Diffusion coefficient of an exclusion process with neighbour-dependent hopping

Each site of an infinite chain is empty (0) or holds a particle (1). Strings of adjacent sites change at these rates:
0100 ⇌ 0010: 4 both ways
1100 ⇌ 1010: 10 both ways
1101 ⇌ 1011: 1 both ways
In equilibrium the sites are independent, and 0, 1 have probabilities 3/4, 1/4. Particles are conserved, so there is no gap: if nothing else is conserved, hydrodynamics predicts that a wave of small wave number k relaxes at the rate Dk². Bound the Green–Kubo coefficient D.

Bounds are rounded outwards (lower ones down, upper ones up). Percentages come from the printed bounds, and the one after “at least” is rounded down.

The density is 1/4, and the particle number's variance per site is χ = 3/16. By the Varadhan–Spohn formula, Dχ is the infimum of ΣPc(d + δG)². The sum is over the forward moves, of probability P, rate c and particle displacement d, and δG is the change in any weighted count G of local patterns. G = 0 gives Dχ ≤ (27/256)(4) + (9/256)(10) + (3/256) = 201/256, so D ≤ 67/16.

Upper bounds. Let N count a pattern, with * for any site. Scaling one count optimally removes b²/A, where b = ΣPc·d·δG and A = ΣPc·δG². For G = N(11), the flux Pc splits by (d, δG) as (1, −1): 45/128, (1, 0): 111/256. The best distinct gains from a pattern of up to 4 sites that contains no 0, alone or less its mirror image:
G | b | A | D ≤
N(11) | −45/128 | 45/128 | 2.313
N(1*1) | 45/128 | 1323/2048 | 3.168
N(111) | −45/512 | 189/2048 | 3.742
N(11*1) | 135/4096 | 819/8192 | 4.130
N(1111) | −45/2048 | 765/32768 | 4.078
N(1*11) − N(11*1) | −135/2048 | 0.2332 | 4.089
Together, N(11) and N(1*11) − N(11*1) have A = [[11520,4320], [4320,7641]]/32768 and b = (−45/128, −135/2048). The weights −A⁻¹b = (253/223, −80/223) remove b·A⁻¹b, and give D ≤ 2.187.

Lower bounds. Take other reversible rates a, of either sign, on the same moves, such that forward minus backward rates in a window equal h(window less its last site) − h(window less its first). Then ΣPa·δG = 0 for every G, and Cauchy–Schwarz gives Dχ ≥ (ΣPad)²/Σ(Pa²/c).
With each rule padded to 4 sites, take a = 1 for 0100→0010, −1 for 1101→1011, and otherwise 0. Then h = [*1*] − [*11] + [1*1] − [11*], where brackets test a pattern. So Dχ ≥ (3/32)²/(39/1024), and D ≥ 16/13.

Optimizing over all patterns, or all such rates, within a window:
sites | independent choices of a | D ≥ | D ≤ | seconds
2 | – | – | 2.313 | <0.01
3 | – | – | 2.313 | <0.01
4 | 1 | 1.230 | 2.098 | <0.01
5 | – | – | 2.064 | 0.01
6 | 1 | 1.230 | 1.989 | 0.03
7 | – | – | 1.959 | 0.2
8 | 3 | 1.530 | 1.927 | 0.6
10 | 11 | 1.566 | – | 1

So 1.566 ≤ D ≤ 1.927, a width of 19% of the upper bound. The uncorrelated estimate G = 0 is too high by at least 117%. With the same rates at other densities (a on 8 sites, G on 7):
density | bound from G = 0 | D ≥ | D ≤
1/28 | 4.066 | 3.709 | 3.712
1/10 | 4.150 | 3.142 | 3.181
1/2 | 3.750 | none | 0.6180
3/4 | 2.688 | 0.4638 | 0.5339